Rydberg blockade on a king's graph with vacancies (13 atoms), at detuning Δ = 0

13 atoms sit on a square grid of spacing 1 (dots are empty):
  1  .  2  3  4
  5  6  7  8  .
  9 10 11 12 13
A radius of 1.6 blockades 28 pairs. No such pair may be doubly excited. In units of half the Rabi frequency, H = −Σ σˣᵢ − Δk on the allowed configurations, where k counts excited atoms and Δ = 0. Bound the lowest energy E₀.

Bounds, including those on Hψ/ψ, ⟨k⟩ and the cliques' levels, are rounded outwards (lower ones down, upper ones up). Widths come from the printed bounds.

Keeping the blockade only inside the cliques {1}, {2,3,7,8}, {4}, {5,6,9,10}, {11,12}, {13} enlarges the space, which can only lower the energy. Each clique is then a superatom whose drive grows as √size, with lowest level −√4 = −2, −√2 > −1.415 and −√1 = −1, so E₀ ≥ −2×2 − 1.415 − 3×1 = −8.415.

Off-diagonal elements are ≤ 0, so E₀ ≥ min Hψ/ψ for any ψ > 0 (Barta). The N(k) configurations with k excitations leave at most F(k) atoms free to be excited. Take ψ = 0.68ᵏ. Then Hψ/ψ (last column) is lowest for an excited set that leaves the most free:
k | N | such a set | its free atoms | F | −k/0.68 − 0.68F ≥
0 | 1 | {} | {1…13} | 13 | −8.84
1 | 13 | {1} | {2,3,4,7…13} | 10 | −8.28
2 | 50 | {1,9} | {2,3,4,7,8,11,12,13} | 8 | −8.39
3 | 71 | {1,2,4} | {9…13} | 5 | −7.82
4 | 44 | {1,2,4,9} | {11,12,13} | 3 | −7.93
5 | 12 | {1,2,4,9,11} | {13} | 1 | −8.04
6 | 1 | {1,2,4,9,11,13} | {} | 0 | −8.83
So this ψ gives E₀ ≥ −8.84. From above, ψ = 0.6ᵏ weights the rows by N×0.36ᵏ ≈ 1, 4.68, 6.48, 3.31, 0.739, 0.0726, 0.00218. The unrounded weights give ⟨k⟩ ≥ 1.897, so E₀ ≤ −(2/0.6)⟨k⟩ ≤ −6.32.

Now let ψ be any function of k. Barta gives E₀ ≥ −8.1 if every ratio r(k) = ψ(k+1)/ψ(k) has F(k)r(k) ≤ 8.1 − k/r(k−1). Rounding each down:
  r(0) = 8.1/13 → 0.623
  r(1) = (8.1 − 1/0.623)/10 → 0.649
  r(2) = (8.1 − 2/0.649)/8 → 0.627
  r(3) = (8.1 − 3/0.627)/5 → 0.663
  r(4) = (8.1 − 4/0.663)/3 → 0.688
  r(5) = (8.1 − 5/0.688)/1 → 0.832
and finally 8.1 − 6/0.832 ≈ 0.89 ≥ 0. This is a tridiagonal eigenproblem with squared off-diagonals (k+1)F(k) = 13, 20, 24, 20, 15, 6. Rayleigh's upper bound replaces F(k) by its mean (k+1)N(k+1)/N(k), giving 13, 2²×50/13 ≈ 15.4, 3²×71/50 ≈ 12.8, 4²×44/71 ≈ 9.92, 5²×12/44 ≈ 6.82, 6²×1/12 ≈ 3.00.

Or each excited atom brings its own factor:
atoms | neighbours | factor | true occupation ≈
1 | 1: {5,6} | 0.87 | 0.39
4 | 4: {3,8} | 0.88 | 0.39
13 | 13: {8,12} | 0.82 | 0.37
9 | 9: {5,6,10} | 0.72 | 0.30
2 | 2: {3,6,7,8} | 0.79 | 0.31
3 | 3: {2,4,7,8} | 0.42 | 0.07
5 | 5: {1,6,9,10} | 0.39 | 0.06
12 | 12: {7,8,11,13} | 0.52 | 0.09
10 | 10: {5,6,7,9,11} | 0.48 | 0.08
11 | 11: {6,7,8,10,12} | 0.73 | 0.24
6 | 6: {1,2,5,7,9,10,11} | 0.31 | 0.01
7 | 7: {2,3,6,8,10,11,12} | 0.38 | 0.05
8 | 8: {2,3,4,7,11,12,13} | 0.23 | 0.01
Of the 192 configurations, none is worse than the first of these three:
  {1,8,10} excited, none free: −1/0.87 − 1/0.23 − 1/0.48 ≥ −7.581
  {6,8} excited, none free: −1/0.31 − 1/0.23 ≥ −7.574
  {1,2,4,10,12} excited, none free: −1/0.87 − 1/0.79 − 1/0.88 − 1/0.48 − 1/0.52 ≥ −7.559
So E₀ ≥ −7.581, against −8.84 with one factor.

Barta's and Rayleigh's bounds, each optimized separately, with parameters counted after symmetry and widths relative to the 6.7698 that driving provably gains:
  ψ(k), from the two tridiagonal eigenvalues (6 parameters): [−8.0937, −6.3846], 25%
  a factor per excited atom (13 parameters): [−7.5397, −6.7510], 12%
  × a function of k (18 parameters, 0.1 s): [−7.1735, −6.7582], 6.1%
  × a factor per free atom (27 parameters, 0.1 s): [−6.8488, −6.7690], 1.2%
  × pair factors at distance 2 in the blockade graph (52 parameters, 0.1 s): [−6.8002, −6.7695], 0.45%
  eigenvector (all 192 configurations): [−6.7699, −6.7698]

Elsewhere ψ(k) gives [−2.82, −2.59] at Δ = −4, [−15.29, −13.59] at Δ = 2 and [−120.31, −120.15] at Δ = 20. For large Δ the ends approach −6Δ − 6/Δ and −6Δ − 3.00/Δ.